A two-dimensional donor in a disc with a magnetic field, a flux line and a Robin wall: local-energy bounds

In effective atomic units, H = ½(−i∇ + A)² − 2/r acts in the 2D continuum region r < 0.5, with ∂ψ/∂r = −ψ at r = 0.5. The vector potential A_φ = 8r + 0.25/r describes a uniform field B = 16 and a line of 0.25 flux quanta at the centre. States go as e^(imφ). The wave function is regular at r = 0. Bound E, the lowest level with m = 0, from both sides. Levels are counted within that sector.

Bounds are rounded outwards (lower ones down, upper ones up). Gaps come from the printed numbers.

Here ½(m/r + A_φ)² = 0.03125/r² + 2 + 32r², so the kinetic energy has angular momentum 1/4.

Put r = ½x and write the radial function as r^(1/4) f(x). On 0 < x < 1,
  Hf = [−2x f″ − 3f′ − (4 − 2x − 8x³)f]/x.
The boundary condition is f′(1) = −(3/4)f(1). If f > 0 inside, E lies between the extremes of the local energy e = Hf/f (Barta). For e to stay finite, f needs f′(0) = −(4/3)f(0) (the cusp).

For f = a₀ + a₁x + a₂x² that means 4a₀ + 3a₁ = 0 and 3a₀ + 7a₁ + 11a₂ = 0, so f = 33 − 44x + 19x². Then e = (52 − 164x + 302x² − 352x³ + 152x⁴)/(33 − 44x + 19x²), which is least at x = 1 and greatest at x = 0, so −1.25 ≤ E ≤ 52/33.

Degree 3 allows:
  f = 15 − 20x + 10x² − x³,
  f′ = −20 + 20x − 3x²,
  f″ = 20 − 6x,
  x·Hf = 10x − 59x² + 144x³ − 162x⁴ + 80x⁵ − 8x⁶,
  e = (10 − 59x + 144x² − 162x³ + 80x⁴ − 8x⁵)/(15 − 20x + 10x² − x³).
Expand both polynomials in x^j(1 − x)^(5 − j):
j | numerator | denominator | ratio
0 | 10 | 15 | 0.67
1 | −9 | 55 | −0.16
2 | 8 | 80 | 0.10
3 | 16 | 59 | 0.27
4 | 2 | 23 | 0.09
5 | 5 | 4 | 1.25
The denominators are positive, so f has no other zero and e is a weighted mean of the ratios. Rows 1 and 5, rounded outwards, prove −0.17 ≤ E ≤ 1.25. Subdivision sharpens that to 0.12 ≤ E ≤ 1.25, with e least near x = 0.41.

Degree 6 does better:
  f = 321 − 428x + 225x² − 76x³ + 84x⁴ − 59x⁵ + 17x⁶,
  f′ = −428 + 450x − 228x² + 336x³ − 295x⁴ + 102x⁵,
  f″ = 450 − 456x + 1008x² − 1180x³ + 510x⁴,
  x·Hf = 104x − 160x² + 298x³ − 667x⁴ + 878x⁵ − 794x⁶ + 706x⁷ − 472x⁸ + 136x⁹,
  e = (104 − 160x + 298x² − 667x³ + 878x⁴ − 794x⁵ + 706x⁶ − 472x⁷ + 136x⁸)/(321 − 428x + 225x² − 76x³ + 84x⁴ − 59x⁵ + 17x⁶).
Expand both polynomials in x^j(1 − x)^(8 − j):
j | numerator | denominator | ratio
0 | 104 | 321 | 0.3240
1 | 672 | 2140 | 0.3140
2 | 2090 | 6217 | 0.3362
3 | 3585 | 10262 | 0.3493
4 | 3693 | 10569 | 0.3494
5 | 2232 | 7013 | 0.3183
6 | 944 | 2959 | 0.3190
7 | 235 | 735 | 0.3197
8 | 29 | 84 | 0.3452
Rows 1 and 4, rounded outwards, prove 0.3140 ≤ E ≤ 0.3495. Subdivision sharpens that to 0.3219 ≤ E ≤ 0.3453, with e least near x = 0.07.

The next level in the sector is Δ ≈ 29.3 higher. Polynomials fitted to flatten e about a numerical solution's energy, checked exactly, give:
degree | lower | upper | gap/Δ | seconds
4 | 0.22 | 0.47 | 0.0085 | 0.006
6 | 0.3296 | 0.3340 | 1.5e-4 | 0.01
8 | 0.33172 | 0.33192 | 6.8e-6 | 0.01
10 | 0.33181991 | 0.33182082 | 3.1e-8 | 0.02

At E ≈ 0.3318 the eigenfunction's series begins 1 − 1.33x + 0.700x² − 0.239x³ + 0.281x⁴ − 0.222x⁵, and f/321 begins 1 − 1.33x + 0.701x² − 0.237x³ + 0.262x⁴ − 0.184x⁵. The printed f of degree 6 has ⟨r⟩ ≈ 0.2827, against 0.2827 for the eigenfunction (both uncertified). Its bounds are 8.0e-4 Δ apart, while its mean energy is only 4.3e-9 Δ above E (from unrounded values).

The sector's lowest level of H + g/r is concave in g, with slope ⟨1/r⟩. Local-energy bounds put it above 0.8260 at g = 0.1, above −0.1703 at g = −0.1 and below 0.3319 at g = 0. The two chords give 4.941 ≤ ⟨1/r⟩ ≤ 5.022.